15 + 6 unequal charges on the sphere S⁴ with the logarithmic repulsion −ln r

21 classical particles lie on the unit sphere in ℝ⁵: 15 of kind A with charge q = 1 and 6 of kind B with charge q = 3. A pair at chord distance r has the energy qq′ times −ln r. Enclose the lowest total energy E₀.

Bounds are rounded outwards (lower ones down, upper ones up). Unless stated otherwise, gaps come from the printed bounds.

With t = x·y = 1 − r²/2, two unit charges have f(t) = −½ ln(2 − 2t). The zonal polynomials of S⁴ are P₁ = t, P₂ = (5t² − 1)/4, P₃ = (7t³ − 3t)/4, P₄ = (21t⁴ − 14t² + 1)/8, … By the addition theorem, Σ_ij z_i z_j P_k(t_ij) ≥ 0 for any weights z.

First take z = q. Then any h = Σ c_k P_k ≤ f with c₁, c₂, … ≥ 0 gives E₀ ≥ [1089c₀ − 69h(1)]/2, as Σq = 33 and Σq² = 69. That is the Delsarte–Yudin problem for M = 363/23 ≈ 15.783 equal particles. If their low multipoles vanished, a particle's partners would have Σ t^j = M⟨t^j⟩ − 1, with the uniform average ⟨t^j⟩, that is −1, 2.1565, −1, 0.3528, … The best h of degree m touches f at the nodes t of their Gauss or Radau rule, with weights w, and proves 34.5 Σ w f. The table uses the unrounded t and w.
m | t (w) | f(t) | lower bound
1 | −0.068 (14.78) | −0.3793 | −193.5
2 | −1 (2.07), 0.084 (12.72) | −0.6931, −0.3028 | −182.25
3 | −0.604 (4.86), 0.196 (9.92) | −0.5830, −0.2378 | −179.19

A single h touches f at the same t for all pairs, whatever their charges. Instead give pairs of the kinds a and b their own h_ab = c_ab + Σ G_k[a, b] P_k ≤ f. If the matrices G_k are positive semidefinite, each multipole term T_k = ½ Σ_ij q_i q_j G_k[a_i, a_j] P_k(t_ij) is nonnegative, and E is a constant plus Σ_pairs qq′(f − h_ab) + Σ T_k. A certificate of degree 4, checked in interval arithmetic, is
h_AA = −0.28621 + 0.589 P₁ + 0.2684 P₂ + 0.1265 P₃ + 0.0401 P₄
h_AB = −0.295 + 0.5556 P₁ + 0.2125 P₂ + 0.0646 P₃ + 0.0026 P₄
h_BB = −0.30455 + 0.5241 P₁ + 0.1683 P₂ + 0.033 P₃ + 0.0002 P₄
The G_k pass an exact positivity test, with determinants 3.5×10⁻⁶, 1.5×10⁻⁵, 1.3×10⁻⁶, 1.3×10⁻⁶. The constant is qq′c_ab for each pair, less ½q² Σ_k G_k[a, a] for each particle:
E₀ ≥ 105 × (−0.28621) + 270 × (−0.295) + 135 × (−0.30455) − 7.5 × 1.024 − 27 × 0.7256 = −178.0875.

Semidefinite programs give the best certificates. The middle columns are the dual optimum's nearest shell with at least 0.05 partners, as t (partners), and are uncertified.
degree | A around A | A around B | B around B | lower bound | seconds
1 | 0.004 (14) | −0.062 (15) | −0.133 (5) | −193.2 | 0.05
2 | 0.204 (12.52) | 0.09 (12.1) | −0.036 (4.81) | −181.83 | 0.07
4 | 0.436 (7.58) | 0.203 (9.13) | −0.008 (4.71) | −178.077 | 0.1
5 | 0.428 (7.91) | 0.209 (8.65) | 0.009 (4.7) | −178.028 | 0.1
9 | 0.428 (7.91) | 0.209 (8.65) | 0.009 (4.7) | −178.028 | 0.4
16 | 0.428 (7.91) | 0.209 (8.65) | 0.009 (4.7) | −178.028 | 0.6

The best of 800 numerical descents has its nearest pairs in these ranges (up to four in a row).
pairs | t (partners) | energy of all such pairs
A around A | 0.61 to 0.01 (7.6), −0.07 to −0.08 (0.4), −0.15 to −0.25 (1.2), −0.32 to −0.62 (4.53) | −30.304
A around B | 0.31 to 0.01 (9.83), −0.16 (0.17), −0.26 (0.17), −0.33 (0.17) | −94.217
B around B | 0.02 to 0.002 (3), −0.08 to −0.1 (1.33), −0.82 (0.67) | −53.269
So −178.028 ≤ E₀ ≤ −177.790. Relative to the correlation energy (the 36.78 saved over random positions), the gap is 3.8% with a single h of degree 3, and with matrices 42% at degree 1, 11% at 2, 0.78% at 4, 0.65% at 5, 0.65% at 9 and 0.65% at 16.

From unrounded values, the last gap comes from f − h on AA pairs (29%), f − h on AB pairs (25%), T₄ (19%), T₅ (16%) and other terms, each no larger (11% in all). In the degree-16 certificate, the top eigenvectors of G₁, G₂, …, times the charges, weight a B 2.82, 2.32, 1.4, 0.14, −1.32 times as much as an A, against the charge ratio 3.